Moments of a positive wave function for a quartic-plus-sextic potential in two dimensions

(a) A particle in two dimensions has H = −∇² + V with V = r⁶/4 + r⁴/2 (ħ²/2m = 1). E₀ is its lowest energy with angular momentum ℓ = 1. Enclose E₀ by the method of Handy and Bessis, with no trial state.
(b) As in (a), with V = r⁶/4 + 2r⁴.

Bounds are rounded outwards (lower ones down, upper ones up). Gaps and percentages come from the rounded numbers as printed.

(a) Writing ψ = re^(iθ)f(r) makes f a radial function in 4 dimensions, with ∇²f = f″ + 3f′/r and weight r³.

The lowest eigenfunction f is positive, so μₙ = (r²ⁿ e^(−r⁴/8 − r²/4), f) are moments of a positive measure; set μ₀ = 1. Moving H onto the test function gives Eμₙ = (H(r²ⁿ e^(−r⁴/8 − r²/4)), f), which fixes each next moment.

Eμ₀ = 2μ₀ + 11μ₁/4 gives μ₁ = (4E − 8)/11. Now μ₁ ≥ 0, that is E ≥ 2.

Eμ₁ = −8μ₀ + 4μ₁ + 19μ₂/4 gives μ₂ = (16E² − 96E + 480)/209. By Cauchy–Schwarz, μ₀μ₂ − μ₁² ≥ 0, that is −4E² + 5E + 127 ≥ 0. Its real zeros are near −5.04 and 6.2943. It is negative for E ≥ 6.3, so E₀ < 6.3.

Eμ₂ = −24μ₁ + 6μ₂ + 27μ₃/4 gives μ₃ = (64E³ − 768E² + 11520E − 26112)/5643. By Cauchy–Schwarz, μ₁μ₃ − μ₂² ≥ 0, that is −4E⁴ + 29E³ + 642E² − 2436E − 4398 ≥ 0. Its real zeros are near −11.2, −1.36, 4.8540 and 14.9. It is negative on [2, 4.85], so E₀ > 4.85.

Eμ₃ = −48μ₂ + 8μ₃ + 35μ₄/4 gives μ₄ = (256E⁴ − 5120E³ + 153600E² − 970752E + 3323904)/197505. By Cauchy–Schwarz, μ₂μ₄ − μ₃² ≥ 0, that is −4E⁶ + 69E⁵ + 1305E⁴ − 18012E³ − 12924E² − 17064E + 2345400 ≥ 0. Its real zeros are near −17.1, 5.9020, 11.2 and 22.7. It is negative on [5.91, 6.3], so E₀ < 5.91.

So 4.85 ≤ E₀ ≤ 5.91, a gap of 20% of the height above the bottom of the well. Numerically (uncertified) E₀ ≈ 5.367. On the same scale the lower bounds 2.00 and 4.85 miss it by 63% and 9.6%, and the upper bounds 6.30 and 5.91 by 17% and 10%.

(b) The lowest eigenfunction f is positive, so μₙ = (r²ⁿ e^(−r⁴/8 − r²), f) are moments of a positive measure; set μ₀ = 1. Moving H onto the test function gives Eμₙ = (H(r²ⁿ e^(−r⁴/8 − r²)), f), which fixes each next moment.

Eμ₀ = 8μ₀ − μ₁ gives μ₁ = 8 − E. Now μ₁ ≥ 0, that is E ≤ 8.

Eμ₁ = −8μ₀ + 16μ₁ + μ₂ gives μ₂ = −E² + 24E − 120. By Cauchy–Schwarz, μ₀μ₂ − μ₁² ≥ 0, that is −E² + 20E − 92 ≥ 0. Its real zeros are near 7.17157 and 12.8. It is negative for E ≤ 7.171, so E₀ > 7.171.

Eμ₂ = −24μ₁ + 24μ₂ + 3μ₃ gives μ₃ = (−E³ + 48E² − 720E + 3072)/3. By Cauchy–Schwarz, μ₁μ₃ − μ₂² ≥ 0, that is −E⁴ + 44E³ − 672E² + 4224E − 9312 ≥ 0. Its real zeros are near 5.52, 7.198507, 12.5 and 18.8. It is negative on [7.1986, 8], so E₀ < 7.1986.

Eμ₃ = −48μ₂ + 32μ₃ + 5μ₄ gives μ₄ = (−E⁴ + 80E³ − 2400E² + 29568E − 115584)/15. By Cauchy–Schwarz, μ₂μ₄ − μ₃² ≥ 0, that is −E⁶ + 84E⁵ − 2700E⁴ + 43008E³ − 363456E² + 1575936E − 2787840 ≥ 0. Its real zeros are near 7.194657, 13.4, 18.9 and 31.6. It is negative on [7.171, 7.1946], so E₀ > 7.1946.

So 7.1946 ≤ E₀ ≤ 7.1986, a gap of 0.056% of the height above the bottom of the well. Numerically (uncertified) E₀ ≈ 7.19527. On the same scale the lower bounds 7.1710 and 7.1946 miss it by 0.34% and 0.0093%, and the upper bounds 8.0000 and 7.1986 by 11% and 0.046%.